Temple's inequality by Wick ordering in three dimensions

(a) A particle in three dimensions has H = −∇² + V with V = 2x⁴ + 2y⁴ − y²z/4 + xy/5 + y² + z² (ħ²/2m = 1). E₀ is its lowest energy. Enclose E₀ from the mean and variance of H in a Gaussian.
(b) As in (a), with V = 2x⁴ + 2y⁴ − y²z/4 + x² + xy/5 + y² + z².
(c) As in (a), with V = 2x⁴ + 2y⁴ − y²z/4 + 4x² + xy/5 + y² + z².

Bounds are rounded outwards (lower ones down, upper ones up), and energy variances are rounded up. Gaps and percentages come from the rounded numbers as printed.

(a) The ground state is unchanged by every reversal of coordinates that keeps V; let E₁ be the next such level. With V₀ = 441x²/256 + 9y²/4 + 225z²/256,
  V − V₀ = 2(x² − 2461/5120)² + 2(y² − z/16 − 29/80)² + (1/5)(x + y/2)² + 3y²/20 + (29/256)(z − 2/5)² − 389553/524288
V₀'s first such excited state is the one that grows as z times its Gaussian, at 21/16 + 3/2 + 15/16 + 15/8 = 45/8, so E₁ ≥ 45/8 − 389553/524288 > 24/5 = ρ. If E₁ ≥ ρ, then (H − E₀)(H − ρ) ≥ 0, so a state of mean energy η < ρ and variance σ² gives Temple's bounds η − σ²/(ρ − η) ≤ E₀ ≤ η.

If a Gaussian φ² gives x the variance α, the Wick powers :x²: = x² − α, :x³: = x³ − 3αx and :x⁴: = x⁴ − 6αx² + 3α² are orthogonal, with ⟨(:xⁿ:)²⟩ = n!αⁿ. Mixed powers are their products. In them, the constant term of Hφ/φ is η and the rest gives σ².

Take φ = e^(−x² − y² − z²/2), with variances (1/4, 1/4, 1/2). Then
  Hφ/φ = 2x⁴ + 2y⁴ − y²z/4 − 4x² + xy/5 − 3y² + 5
    = 2:x⁴: + 2:y⁴: − (1/4):y²z: − :x²: + (1/5):xy: − (1/16):z: + 4
  σ² = 2²(3/32) + 2²(3/32) + (1/4)²(1/16) + (1/8) + (1/5)²(1/16) + (1/16)²(1/2) ≤ 0.884
with 42% of that from :x⁴:. So η = 4 and E₀ ≥ 4 − 0.884/(24/5 − 4) = 579/200 > 2.89.

So 2.89 ≤ E₀ ≤ 4.00, a gap of 28% of the zero-point energy (3.94). Numerically (uncertified) E₀ ≈ 3.942. On the same scale the lower bound misses it by 27%, and the upper by 1.5%.

(b) With V₀ = 64x²/25 + 64y²/25 + 361z²/400,
  V − V₀ = 2(x² − y²/24 − 39/100)² + (575/288)(y² − 36z/575 − 234/575)² + (1/6)(xy + 3/5)² + (33/368)(z − 156/275)² − 9951/13750
V₀'s first such excited state is the one that grows as z times its Gaussian, at 8/5 + 8/5 + 19/20 + 19/10 = 121/20, so E₁ ≥ 121/20 − 9951/13750 > 53/10 = ρ.

Take φ = e^(−x² − y² − z²/2), with variances (1/4, 1/4, 1/2). Then
  Hφ/φ = 2x⁴ + 2y⁴ − y²z/4 − 3x² + xy/5 − 3y² + 5
    = 2:x⁴: + 2:y⁴: − (1/4):y²z: + (1/5):xy: − (1/16):z: + 17/4
  σ² = 2²(3/32) + 2²(3/32) + (1/4)²(1/16) + (1/5)²(1/16) + (1/16)²(1/2) ≤ 0.759
with 49% of that from :x⁴:. So η = 17/4 and E₀ ≥ 17/4 − 0.759/(53/10 − 17/4) = 2469/700 > 3.52.

So 3.52 ≤ E₀ ≤ 4.25, a gap of 17% of the zero-point energy. Numerically (uncertified) E₀ ≈ 4.213. On the same scale the lower bound misses it by 16%, and the upper by 0.88%.

(c) With V₀ = 169x²/36 + 361y²/144 + 121z²/144,
  V − V₀ = 2(x² − y²/8 − 25/144)² + (63/32)(y² − 4z/63 − 17/42)² + (1/2)(xy + 1/5)² + (17/112)(z − 1/3)² − 6799/16200
V₀'s first such excited state is the one that grows as z times its Gaussian, at 13/6 + 19/12 + 11/12 + 11/6 = 13/2, so E₁ ≥ 13/2 − 6799/16200 > 6 = ρ.

Take φ = e^(−3x²/2 − y² − z²/2), with variances (1/6, 1/4, 1/2). Then
  Hφ/φ = 2x⁴ + 2y⁴ − y²z/4 − 5x² + xy/5 − 3y² + 6
    = 2:x⁴: + 2:y⁴: − (1/4):y²z: − 3:x²: + (1/5):xy: − (1/16):z: + 119/24
  σ² = 2²(1/54) + 2²(3/32) + (1/4)²(1/16) + 3²(1/18) + (1/5)²(1/24) + (1/16)²(1/2) ≤ 0.957
with 52% of that from :x²:. So η = 119/24 and E₀ ≥ 119/24 − 0.957/(6 − 119/24) > 4.039.

Take φ = e^(−5x²/4 − y² − z²/2), with variances (1/5, 1/4, 1/2). Then
  Hφ/φ = 2x⁴ + 2y⁴ − y²z/4 − 9x²/4 + xy/5 − 3y² + 11/2
    = 2:x⁴: + 2:y⁴: − (1/4):y²z: + (3/20):x²: + (1/5):xy: − (1/16):z: + 983/200
  σ² = 2²(24/625) + 2²(3/32) + (1/4)²(1/16) + (3/20)²(2/25) + (1/5)²(1/20) + (1/16)²(1/2) ≤ 0.539
with 70% of that from :y⁴:. So η = 983/200 and E₀ ≥ 983/200 − 0.539/(6 − 983/200) = 27393/6200 > 4.418.

So 4.418 ≤ E₀ ≤ 4.915, a gap of 10% of the zero-point energy. Numerically (uncertified) E₀ ≈ 4.8897. On the same scale the lower bounds 4.039 and 4.418 miss it by 17% and 9.6%, and the upper bounds 4.959 and 4.915 by 1.4% and 0.52%.